Bose–Hubbard model on the simple orthorhombic lattice at fixed chemical potential: moment bootstrap

Each site of the infinite simple orthorhombic lattice holds any number of bosons, n = b†b. A site has 2 a-axis bonds, 2 b-axis bonds and 2 c-axis bonds.
H = −Σ_a-axis (b_i†b_j + h.c.) − 2 Σ_b-axis (b_i†b_j + h.c.) − ½ Σ_c-axis (b_i†b_j + h.c.) + 6 Σ n_i(n_i − 1) − 15 Σ n_i.
Bound e, the lowest energy per site over all particle numbers.

Bounds and proved ranges are rounded outwards (lower ends down, upper ends up). Gaps come from the rounded bounds.

For a first lower bound, dropping (b_i − b_j)†(b_i − b_j) ≥ 0 from every bond leaves 6n(n − 1) − 22n on each site. For n = 0, 1, 2, … this convex function starts 0, −22, −32, −30, −16, so e ≥ −32.

Trial states give the upper bounds −25.91 from a mean-field product with ⟨n⟩ = 2.17 and |⟨b⟩| = 1.35; −26.04 from a product of clusters of 4 sites.

The bootstrap works with the moments of a large periodic lattice's ground state, which stays a ground state when averaged over the space group, complex conjugation and the global phase. Let 1 be a neighbour of site 0 across an a-axis bond, 2 be a neighbour across a b-axis bond and 3 be a neighbour across a c-axis bond, and average over the choices. Then
e = −15⟨n⟩ + 6⟨b†²b²⟩ − 2⟨b₀†b₁⟩ − 4⟨b₀†b₂⟩ − ⟨b₀†b₃⟩.
Minimizing this under constraints that the ground state obeys gives a lower bound. For any operators O, the matrix ⟨O†O′⟩ is positive (positivity), and ⟨[H, O]⟩ = 0 (stationarity). As no O can lower the energy, the matrix G(O, O′) = ½⟨O†[H, O′] + O′†[H, O]⟩ is positive too (stability). For example,
G(b, b) = 15⟨n⟩ − 12⟨b†²b²⟩ + 2⟨b₀†b₁⟩ + 4⟨b₀†b₂⟩ + ⟨b₀†b₃⟩
G(b†, b†) = −15 + 9⟨n⟩ + 12⟨b†²b²⟩ − 2⟨b₀†b₁⟩ − 4⟨b₀†b₂⟩ − ⟨b₀†b₃⟩
G(n, n) = 2⟨b₀†b₁⟩ + 4⟨b₀†b₂⟩ + ⟨b₀†b₃⟩
G(b², b²) = 18⟨b†²b²⟩ − 24⟨b†³b³⟩ + 4⟨b₀†²b₀b₁⟩ + 8⟨b₀†²b₀b₂⟩ + 2⟨b₀†²b₀b₃⟩
G(b†b², b†b²) = 3⟨b†²b²⟩ − 21⟨b†³b³⟩ − 12⟨b†⁴b⁴⟩ + 4⟨b₀†²b₀b₁⟩ + 8⟨b₀†²b₀b₂⟩ + 2⟨b₀†²b₀b₃⟩ + 2⟨b₀†³b₀²b₁⟩ + 4⟨b₀†³b₀²b₂⟩ + ⟨b₀†³b₀²b₃⟩
G(b†², b†²) = −36 + 72⟨n⟩ + 126⟨b†²b²⟩ + 24⟨b†³b³⟩ − 8⟨b₀†b₁⟩ − 16⟨b₀†b₂⟩ − 4⟨b₀†b₃⟩ − 4⟨b₀†²b₀b₁⟩ − 8⟨b₀†²b₀b₂⟩ − 2⟨b₀†²b₀b₃⟩
G(b, b†b²) = 3⟨b†²b²⟩ − 12⟨b†³b³⟩ + 2⟨b₀†²b₀b₁⟩ + 4⟨b₀†²b₀b₂⟩ + ⟨b₀†²b₀b₃⟩

The first rung is positivity for the operators 1, b₀², b₀³, and b, b† and n on site 0 and its 6 neighbours. Later rungs add stationarity and stability, which grow with the moments in use, and these groups of operators with their adjoints (not counting any that the first rung has):
hops (12 operators): b_i†b_j, n_j on bonds at site 0
far (36 operators): b within two steps
cubics (62 operators): b_i, n_i b_i, n_i b_j, b_i†b_j² on the hops' bonds
pairs (25 operators): b_i², b_i b_j there
quartics (37 operators): b_i†²b_i², b_i†²b_i b_j, n_i n_j there
integers: ⟨O†(n₀ − m)(n₀ − m − 1)O′⟩ is positive, for m = 0…3 and O of degree 2 or less
Each dual certificate is checked in interval arithmetic. Its residual is controlled by a priori bounds ⟨b†ᵏbᵏ⟩ ≤ 2.9, 5.2, 7.7, 8.8, … for k = 1, 2, …, which follow from G(bᵏ, bᵏ) ≥ 0.

Each row keeps the earlier constraints. Where there was a choice, the first column shows the gap that each candidate would leave, and the best was taken. Gaps to −26.04 are relative to the size of the best trial state's hopping energy, which is 12.9.
gap if added | added | moments | largest matrix | e ≥ | gap | seconds (other candidates excluded)
– | first rung | 21 | 8 | −32.67 | 51% | 0.03
– | stationarity and stability | 40 | 8 | −32.67 | 51% | 0.04
hops 10%, far 51%, cubics 19%, pairs 51%, quartics 35%, integers 46% | hops | 244 | 20 | −27.36 | 10% | 0.2
far 10%, cubics 6.7%, pairs 7.5%, quartics 5.7%, integers 10% | quartics | 563 | 57 | −26.77 | 5.7% | 0.8
far 5.6%, cubics 4.8%, pairs 5.7%, integers 5.3% | cubics | 1618 | 57 | −26.66 | 4.8% | 11
far 3.5%, pairs 4.8%, integers 4.8% | far | 2277 | 57 | −26.49 | 3.5% | 20
pairs 3.5%, integers 3.5% | pairs | 2277 | 57 | −26.49 | 3.5% | 22
– | integers | 2277 | 57 | −26.49 | 3.5% | 29
The last rung has 199 stationarity equations. Its gap is 7.8% without stability, 6.7%* without quartics, 5.3% without hops, 5.3% without cubics, 4.8% without far, 3.6% without stationarity and still 3.5% without integers or without pairs. An asterisk means that the solver stalled short of the optimum, and the entry is the best that was certified with those constraints or some of them.

Some optimal moments of the first and last rungs follow. They are uncertified, and quantities at an optimum use their unrounded values. Extremizing a moment on the last rung, with the energy held below the best trial state's, proves a range for it. A dash marks a first-rung moment that isn't in e, or a range that wasn't calculated.
moment | first rung | last rung | proved range
⟨n⟩ | 2.33 | 2.18 | 2.08 to 2.27
⟨b†²b²⟩ | 3.11 | 3.22 | 2.87 to 3.50
⟨b₀†b₁⟩ | 2.33 | 1.84 | 1.51 to 1.94
⟨b₀†b₂⟩ | 2.333 | 1.886 | –
⟨b₀†b₃⟩ | 2.333 | 1.805 | –
⟨n₀n₁⟩ | – | 4.697 | –
⟨b†³b³⟩ | – | 2.851 | –
At the last optimum, G(b, b†b²)² ≤ G(b, b) G(b†b², b†b²) reads 0.937² ≤ 7.16 × 6.13. The density is strictly between 2 and 3, which excludes a Mott insulator of integer filling. In all, −26.49 ≤ e ≤ −26.04. Fitted to the last rung's moments, the operator A ≈ b₀ + 0.88n₀b₀ − 0.33 Σ_a-axis b_j − 0.74 Σ_b-axis b_j − 0.18 Σ_c-axis b_j + 0.046n₀ Σ_a-axis b_j + 0.12n₀ Σ_b-axis b_j + 0.019n₀ Σ_c-axis b_j − 0.033 Σ_a-axis n_j b_j − 0.12 Σ_b-axis n_j b_j − 0.087 Σ_c-axis n_j b_j has ⟨A†A⟩ = 0.0067 before rounding, against 2.2 for its first term alone, so its square is a nearly tight constraint.

With stationarity, stability, hops, quartics and cubics added, at other chemical potentials:
coefficient of Σ n | e ≥ | trial state's e | ⟨n⟩
−9 | −15.11 | −14.57 | 1.49 to 1.80
−12 | −20.50 | −19.91 | 1.75 to 2.06
−18 | −33.60 | −32.94 | 2.27 to 2.57
−21 | −41.30 | −40.61 | 2.53 to 2.82